A one-dimensional mixture of two Bose gases and one Fermi gas with contact repulsion

Spinless particles fill an infinite line, with ħ = 1, total density 1 and pair potentials λc δ(x − x′). We bound the ground-state energy per particle, E, at λ = 0.02, 0.1, 0.5 and 10.

Species | Density | Mass | c with A | c with B | c with C
A (boson) | 0.8 | 1 | 2 | 3 | 2
B (boson) | 0.1 | 1.25 | 3 | 2 | 1
C (fermion) | 0.1 | 1 | 2 | 1 | –

Bounds on E and e(γ) are rounded outwards (lower ones down, upper ones up). Gaps come from the printed numbers.

A Lieb–Liniger gas of density n, inverse mass μ and coupling g has the energy density μn³e(γ)/2, with γ = g/(μn). Here e rises from γ at weak coupling to π²/3, and is enclosed from its integral equation, at the unrounded γ. The lowest state of any symmetry is bosonic, so this is a lower bound for any set of species that share μ and g. Split H into such pieces, where the μ's of those that hold a species add to at most its 1/mass, and the g's of those that hold a pair to at most its λc. The pieces' energies add to a lower bound. Like fermions never meet, so their coupling counts as ∞.

λ | Piece | n | μ | g | γ | e(γ) ≥ | Energy
0.02 | ABC | 1 | 0.25 | 0.02 | 0.0800 | 0.07081 | 0.008851
0.02 | AB | 0.9 | 0.55 | 0.02 | 0.0404 | 0.03706 | 0.007430
0.02 | C | 0.1 | 0.75 | ∞ | ∞ | 3.289 | 0.001233
So E ≥ 0.01751. Unused coupling: AB 0.02, AC 0.02.
0.1 | ABC | 1 | 0.51 | 0.1 | 0.196 | 0.16171 | 0.04124
0.1 | AB | 0.9 | 0.29 | 0.059 | 0.226 | 0.18373 | 0.01942
0.1 | AC | 0.9 | 0.2 | 0.0406 | 0.226 | 0.18337 | 0.01337
0.1 | C | 0.1 | 0.29 | ∞ | ∞ | 3.2898 | 0.00048
So E ≥ 0.0745. Unused coupling: AA 0.0004, AB 0.141, AC 0.0594, BB 0.041.
0.5 | ABC | 1 | 0.53 | 0.5 | 0.943 | 0.6111 | 0.1619
0.5 | AB | 0.9 | 0.27 | 0.29 | 1.19 | 0.7303 | 0.0719
0.5 | AC | 0.9 | 0.2 | 0.21 | 1.17 | 0.7181 | 0.0523
0.5 | C | 0.1 | 0.27 | ∞ | ∞ | 3.289 | 0.0004
So E ≥ 0.286. Unused coupling: AB 0.71, AC 0.29, BB 0.21.
10 | ABC | 1 | 0.71 | 10 | 14.1 | 2.5348 | 0.8999
10 | AB | 0.9 | 0.074 | 2.6 | 39.0 | 2.9779 | 0.0803
10 | AC | 0.9 | 0.213 | 7.4 | 38.6 | 2.9746 | 0.2309
10 | B | 0.1 | 0.016 | 7.4 | 4630 | 3.2870 | 0.00003
10 | C | 0.1 | 0.077 | ∞ | ∞ | 3.2898 | 0.0001
So E ≥ 1.211. Unused coupling: AB 17.4, AC 2.6.

From above, a group of species shares one Lieb–Liniger wavefunction, with μ averaged over its particles and g over its pairs. Groups that overlap are independent, and add the mean field λc n n′ for each two of their species. Separate domains divide the line; n is then the density inside one, and its energy is weighted by its share.

λ | Group | Domain (share) | n | μ | g | γ | e(γ) ≤ | Energy
0.02 | A | 1 (0.91) | 80/91 | 1 | 0.04 | 0.0455 | 0.04152 | 0.012836
0.02 | C | 1 (0.91) | 10/91 | 1 | ∞ | ∞ | 3.290 | 0.001986
0.02 | B | 2 (0.09) | 10/9 | 0.8 | 0.04 | 0.0450 | 0.04109 | 0.002029
Mean field adds 0.003516, so E ≤ 0.02037.
0.1 | A | 1 (0.9) | 8/9 | 1 | 0.2 | 0.225 | 0.1830 | 0.05784
0.1 | C | 1 (0.9) | 1/9 | 1 | ∞ | ∞ | 3.290 | 0.00203
0.1 | B | 2 (0.1) | 1 | 0.8 | 0.2 | 0.250 | 0.2010 | 0.00804
Mean field adds 0.01778, so E ≤ 0.0857.
0.5 | A | 1 (0.77) | 80/77 | 1 | 1 | 0.963 | 0.6208 | 0.2680
0.5 | B | 2 (0.23) | 10/23 | 0.8 | 1 | 2.88 | 1.319 | 0.0100
0.5 | C | 2 (0.23) | 10/23 | 1 | ∞ | ∞ | 3.290 | 0.0311
Mean field adds 0.0217, so E ≤ 0.331.
10 | A | 1 (0.8) | 1 | 1 | 20 | 20.0 | 2.7243 | 1.0897
10 | B | 2 (0.09) | 10/9 | 0.8 | 20 | 22.5 | 2.7787 | 0.1372
10 | C | 3 (0.11) | 10/11 | 1 | ∞ | ∞ | 3.2899 | 0.1359
So E ≤ 1.363.

Method | λ = 0.02 | λ = 0.1 | λ = 0.5 | λ = 10
E ≥, pieces of one species (0.02 s per λ) | 0.01341 | 0.0535 | 0.196 | 0.725
E ≥, pieces of up to two species (0.05 s) | 0.01628 | 0.0674 | 0.254 | 1.015
E ≥, pieces of up to three species (0.06 s) | 0.01751 | 0.0745 | 0.286 | 1.211
E ≤, all independent | 0.02162 | 0.0946 | 0.402 | 4.826
E ≤, one group | 1.61204 | 1.6121 | 1.613 | 1.613
E ≤, all apart | 0.03540 | 0.1154 | 0.372 | 1.363
E ≤, best grouping | 0.02037 | 0.0857 | 0.331 | 1.363
best gap/upper bound | 14% | 13% | 14% | 11%